Handy–Bessis bounds for a linear rotor in the potential −25 cos θ + 30 cos²θ + 8 cos³θ, with M = 1

A linear rigid rotor at an angle θ to a field has H = J² + V, with V = −25 cos θ + 30 cos²θ + 8 cos³θ, in units of its rotational constant. Its angular momentum about the field is M = 1, and J is not truncated. Bound the lowest level of this sector, E₀.

Bounds, including derived ones, are rounded outwards (lower ones down, upper ones up). Widths and widening factors come from the printed numbers.

Let z = cos θ, with a prime for d/dz. The lowest state has no node, so μₜ = ∫zᵗ Gψ dz, with G = (1 − z²)^(1/2), are the moments of a positive measure. For a test function Gh, (H − E)Gh = GR with
  R = (z² − 1)h″ + 4zh′ + (8z³ + 30z² − 25z + 2 − E)h.
At E = E₀, ∫GRψ dz = 0. Taking h = zᵗ gives
  8μₜ₊₃ + 30μₜ₊₂ − 25μₜ₊₁ + [(t + 1)(t + 2) − E]μₜ − t(t − 1)μₜ₋₂ = 0
With μ₀ = 1, in terms of E, μ₁ and μ₂,
  μ₃ = −0.25 + 0.125E + 3.125μ₁ − 3.75μ₂
  μ₄ = (30 − 15E − 399μ₁ + 4Eμ₁ + 550μ₂)/32
  μ₅ = (−518 + 275E + 7235μ₁ − 60Eμ₁ − 9942μ₂ + 16Eμ₂)/128
  μ₆ = (9590 − 5051E + 8E² − 132091μ₁ + 1300Eμ₁ + 181430μ₂ − 480Eμ₂)/512

Their Hankel matrix must be positive, also when weighted by 1 − z². For instance,
  μ₂μ₄ − μ₃² = (−4 + 4E − E² + 100μ₁ − 50Eμ₁ − 60μ₂ + 30Eμ₂ − 625μ₁² + 702μ₁μ₂ + 8Eμ₁μ₂ + 200μ₂²)/64 ≥ 0
Where that fails, some h has R > 0, which the integral above forbids at E₀. At E = −2,
  h = z + 1.3
  h′ = 1
  h″ = 0
  R = 8z⁴ + 40.4z³ + 14z² − 24.5z + 5.2
R is positive for −1 < z < 1, with minimum 0.18 at z ≈ 0.338. As h > 0 too, the local energy E + R/h exceeds E, and E₀ > −2 (Barta).
At E = 1.51,
  h = −z⁷ + 5z⁶ + 6z⁵ − 8.8z⁴ − 14.4z³ + 1.2z² + 11.63z + 5.5
  h′ = −7z⁶ + 30z⁵ + 30z⁴ − 35.2z³ − 43.2z² + 2.4z + 11.63
  h″ = −42z⁵ + 150z⁴ + 120z³ − 105.6z² − 86.4z + 2.4
  R = −8z¹⁰ + 10z⁹ + 223z⁸ − 85.89z⁷ − 256.75z⁶ + 82.54z⁵ + 88.328z⁴ − 23.356z³ − 7.562z² + 1.1187z + 0.295
R is positive for −1 < z < 1, with minimum 0.019 at z ≈ 0.760. Also h > 0, so E₀ > 1.51.
At E = 4,
  h = z³ + 0.3z² − 1.3z − 0.4
  h′ = 3z² + 0.6z − 1.3
  h″ = 6z + 0.6
  R = 8z⁶ + 32.4z⁵ − 26.4z⁴ − 33.7z³ + 22.9z² + 1.4z + 0.2
R is positive for −1 < z < 1, with minimum 0.18 at z ≈ −0.0288. Here h changes sign at z ≈ −0.308. Kept only where h < 0, so that hR < 0, the test function is a trial state of energy below E, so E₀ < 4.
At E = 1.8,
  h = −z⁵ + 0.9z⁴ + 1.7z³ − 0.1z² − 1.34z − 0.59
  h′ = −5z⁴ + 3.6z³ + 5.1z² − 0.2z − 1.34
  h″ = −20z³ + 10.8z² + 10.2z − 0.2
  R = −8z⁸ − 22.8z⁷ + 65.6z⁶ − 12.5z⁵ − 30.84z⁴ + 8.52z³ + 3.98z² − 1.078z + 0.082
R is positive for −1 < z < 1, with minimum 0.018 at z ≈ 0.117. Here h changes sign at z ≈ −0.594, so E₀ < 1.8.
The table has the best bounds found as more moments are used, each with an exactly checked h. Diagonalization guides the search for E. The interval's width is relative to the first excitation energy in this sector, E₁ − E₀ ≈ 11.1.

moments up to | matrix size | E₀ | width | seconds
z⁴ | 3 | [−1.8, 17.2] | 1.7 | 0.04
z⁶ | 4 | [0.5, 3.3] | 0.25 | 0.05
z⁸ | 5 | [1.25, 1.74] | 0.044 | 0.05
z¹⁰ | 6 | [1.527, 1.62] | 0.0084 | 0.05
z¹² | 7 | [1.5538, 1.5609] | 6.4×10⁻⁴ | 0.06
z¹⁴ | 8 | [1.55812, 1.55838] | 2.3×10⁻⁵ | 0.08
z¹⁶ | 9 | [1.5582239, 1.5582283] | 4.0×10⁻⁷ | 0.09
z²⁰ | 11 | [1.5582259, 1.5582260] | 9.0×10⁻⁹ | 0.1

With moments up to z⁸: leaving out the matrix weighted by 1 − z² widens the interval to [−2.1, 4.6], by a factor of 14.

E₀ is concave in the coefficient of z³ in V, with slope ⟨z³⟩. The same method gives E₀ ≥ 1.32541 at 6 and E₀ ≥ 1.775966 at 10. The chords to E₀ ≤ 1.5582260 at 8 put ⟨z³⟩ in [0.1088, 0.1165], and diagonalization gives 0.1125.

Let E* be the lowest level for M = 2. With test functions (1 − z²) h,
  R = (z² − 1)h″ + 6zh′ + (8z³ + 30z² − 25z + 6 − E)h
  8μₜ₊₃ + 30μₜ₊₂ − 25μₜ₊₁ + [(t + 2)(t + 3) − E]μₜ − t(t − 1)μₜ₋₂ = 0
  μ₃ = −0.75 + 0.125E + 3.125μ₁ − 3.75μ₂
  μ₄ = (90 − 15E − 423μ₁ + 4Eμ₁ + 550μ₂)/32
  μ₅ = (−1618 + 275E + 7595μ₁ − 60Eμ₁ − 10070μ₂ + 16Eμ₂)/128
At E = 5.1,
  h = z⁵ − z⁴ − 3z³ + 0.6z² + 2.8z + 1.47
  h′ = 5z⁴ − 4z³ − 9z² + 1.2z + 2.8
  h″ = 20z³ − 12z² − 18z + 1.2
  R = 8z⁸ + 22z⁷ − 79z⁶ − 9.3z⁵ + 78.5z⁴ − 13.94z³ − 4.96z² + 0.57z + 0.123
R is positive for −1 < z < 1, with minimum 0.012 at z ≈ −0.153. Also h > 0, so E* > 5.1.
At E = 5.67,
  h = −z⁵ + z⁴ + 2z³ − 0.2z² − 1.85z − 0.89
  h′ = −5z⁴ + 4z³ + 6z² − 0.4z − 1.85
  h″ = −20z³ + 12z² + 12z − 0.4
  R = −8z⁸ − 22z⁷ + 71z⁶ − 16.93z⁵ − 34.47z⁴ + 11.04z³ + 4.684z² − 1.4605z + 0.1063
R is positive for −1 < z < 1, with minimum 0.0097 at z ≈ 0.130. Here h changes sign at z ≈ −0.675, so E* < 5.67.
Moments up to z²⁰ put E* in [5.5011452, 5.5011453], and E* − E₀ in [3.9429192, 3.9429194].